The spin of three strongly repelling electrons on the Petersen graph

The 10 sites have one orbital each, and the 15 bonds are 1–2–3–4–5, 1–5, 1–6, 2–7, 3–8, 4–9, 5–10, 6–8, 6–9, 7–9, 7–10 and 8–10. The Hamiltonian is H = −t Σ hᵢⱼ + U Σ nᵢ↑nᵢ↓, where hᵢⱼ = Σσ (c†ᵢσ cⱼσ + h.c.) hops along a bond. Here t = −1, so energies are in units of |t|.

This finite Hubbard model holds three electrons, and E(S) is its lowest energy with total spin S. Which spin does the ground state have at large U, and from which U on can that be proved?

Each U that suffices for the proof is rounded up (after a tiny safety margin that can shift even round values).

The one-electron levels are −2 (four times), 1 (five times) and 3. The fully polarized state fills the lowest three, for an energy of −6.0000 at any U. Let T be the hopping, P project on states with no doubly occupied site, and Q = 1 − P. At U = ∞ only PTP is left.

S | multiplets in P | in Q | lowest of T | lowest of PTP
1/2 | 240 | 90 | −6.0000 | −5.7459
3/2 | 120 | 0 | −6.0000 | −6.0000

The quartet wins at U = ∞, and since that state feels no repulsion, its energy E* ≈ −6.0000 is an upper bound at every U. For another spin, let γ be the height of PTP above E*, and κ the depth of T below E*, so that Q(H − E*)Q ≥ U − κ. With B = QTP, the Schur complement shows that this spin lies above E* once U > κ + ‖B(PTP − E*)⁻¹B†‖, and more crudely once U > κ + ‖B‖²/γ. For S = 1/2 the crude value is about 0.0000 + 12.39/0.2541. Keeping all of QHQ gives the exact U at which the spin passes E*. Each value is rounded up and verified (0.07 s in all), and covers every larger U.

S | κ | γ | ‖B‖² | U that suffices: crude | with the resolvent | with all of QHQ
1/2 | 0.0000 | 0.2541 | 12.39 | 48.8 | 4.2 | 0.01

So the ground state is a quartet for every U ≥ 0.01. The three electrons all fit in the lowest, degenerate level, so κ = 0 and reversing a spin can gain no hopping energy. Each other spin starts at or above E* and is concave in U, so it lies above E* for every U > 0. This is flat-band ferromagnetism. Uncertified values of E(S) − E*, for the spins that depend on U, are:

U | S = 1/2
0.5 | 0.030
1 | 0.053
2 | 0.089
5 | 0.147
10 | 0.186

Other electron numbers N < 10 go the same way, where no spin has over 2600 multiplets.

N | E* | other S | κ | γ | ‖B‖² | U with the resolvent | with all of QHQ
2 | −4.0000 (S = 1) | 0 | 0.0000 | 0.0827 | 12.00 | 4.01 | 0.01
4 | −8.0000 (S = 2) | 0 | 0.0000 | 1.1012 | 21.85 | 4.15 | 0.01
4 | the same | 1 | 0.0000 | 0.7198 | 12.94 | 4.08 | 0.01